Valence bonds for a Heisenberg magnet on the complete bipartite graph of 3 + 3 sites

Site i has spin sᵢ and spin vector Sᵢ (ħ = 1). Enclose the lowest level E₀ of total spin 0, for
  (a) H = S₁·S₄ + S₁·S₅ + S₁·S₆ + S₂·S₄ + S₂·S₅ + S₂·S₆ + S₃·S₄ + 3S₃·S₅ + S₃·S₆, with all spins 1/2
  (b) H = 2S₁·S₄ + S₁·S₅ + S₁·S₆ + 2S₂·S₄ + S₂·S₅ + S₂·S₆ + S₃·S₄ + 2S₃·S₅ + 2S₃·S₆, with all spins 1/2
  (c) H = S₁·S₄ + 2S₁·S₅ + S₁·S₆ + S₂·S₄ + S₂·S₅ + 2S₂·S₆ + 2S₃·S₄ + S₃·S₅ + S₃·S₆, with all spins 1/2

(a) Let (i j) be the singlet ↑ᵢ↓ⱼ − ↓ᵢ↑ⱼ. A basis is a = (1 2)(3 4)(5 6), b = (1 6)(2 3)(4 5), c = (1 2)(3 6)(4 5), d = (1 4)(2 3)(5 6), e = (1 6)(2 5)(3 4). The operator Tᵢⱼ = ½ − 2Sᵢ·Sⱼ is 1 minus the swap, and crossed bonds reduce by (1 3)(2 4) = (1 2)(3 4) + (1 4)(2 3). It turns a, b, c, d, e into
  T₁₄: −d, −d, a + b + c + d + e, 2d, a + b + c + d + e
  T₁₅: a + e, b + d, −a − b − d − e, b + d, a + e
  T₁₆: −e, 2b, −b, −b, 2e
  T₂₄: a + d, b + e, −a − b − d − e, a + d, b + e
  T₂₅: −e, −e, a + b + c + d + e, a + b + c + d + e, 2e
  T₂₆: a + e, b + c, b + c, −a − b − c − e, a + e
  T₃₄: 2a, −e, −a, −a, 2e
  T₃₅: a + c, b + e, a + c, −a − b − c − e, b + e
  T₃₆: −c, −c, 2c, a + b + c + d + e, a + b + c + d + e
Here H = 11/4 + K/2 with K = −T₁₄ − T₁₅ − T₁₆ − T₂₄ − T₂₅ − T₂₆ − T₃₄ − 3T₃₅ − T₃₆, and
  Ka = −8a − 2c
  Kb = −8b − 2e
  Kc = −2a − 8c
  Kd = 2a + 2b + 2c − 6d + 2e
  Ke = −4a − 6b − 2c − 2d − 14e

The characteristic polynomial is x⁵ + 44x⁴ + 744x³ + 6080x² + 24144x + 37440 = (x + 6)²(x + 10)(x² + 22x + 104). The lowest root is −11 − √17 ≈ −15.1231. Hence E₀ = −11/4 − √17/2 ≈ −4.8116. The best single pairing, (1 4)(2 6)(3 5), has −15/4, so resonance supplies about 22% of E₀.

(b) Here H = 13/4 + K/2 with K = −2T₁₄ − T₁₅ − T₁₆ − 2T₂₄ − T₂₅ − T₂₆ − T₃₄ − 2T₃₅ − 2T₃₆, and
  Ka = −8a
  Kb = −8b + c + d − 2e
  Kc = −a − 10c
  Kd = −a − 10d
  Ke = −6a − 8b − 4c − 4d − 16e

The characteristic polynomial is x⁵ + 52x⁴ + 1044x³ + 10176x² + 48320x + 89600 = (x + 8)(x + 10)²(x² + 24x + 112). The lowest root is −12 − 4√2 ≈ −17.6569. Hence E₀ = −11/4 − 2√2 ≈ −5.5784. The best single pairing, (1 5)(2 4)(3 6), has −15/4, so resonance supplies about 33% of E₀.

(c) Here H = 3 + K/2 with K = −T₁₄ − 2T₁₅ − T₁₆ − T₂₄ − T₂₅ − 2T₂₆ − 2T₃₄ − T₃₅ − T₃₆, and
  Ka = −10a − 2e
  Kb = −8b − c − d + e
  Kc = 2a − 7c + d + e
  Kd = 2a + c − 7d + e
  Ke = −6a − 4b − 2c − 2d − 16e

The characteristic polynomial is x⁵ + 48x⁴ + 888x³ + 7976x² + 34944x + 59904 = (x + 6)(x + 8)²(x² + 26x + 156). The lowest root is −13 − √13 ≈ −16.6056. Hence E₀ = −7/2 − √13/2 ≈ −5.3028. The best single pairing, (1 5)(2 6)(3 4), has −9/2, so resonance supplies about 15% of E₀.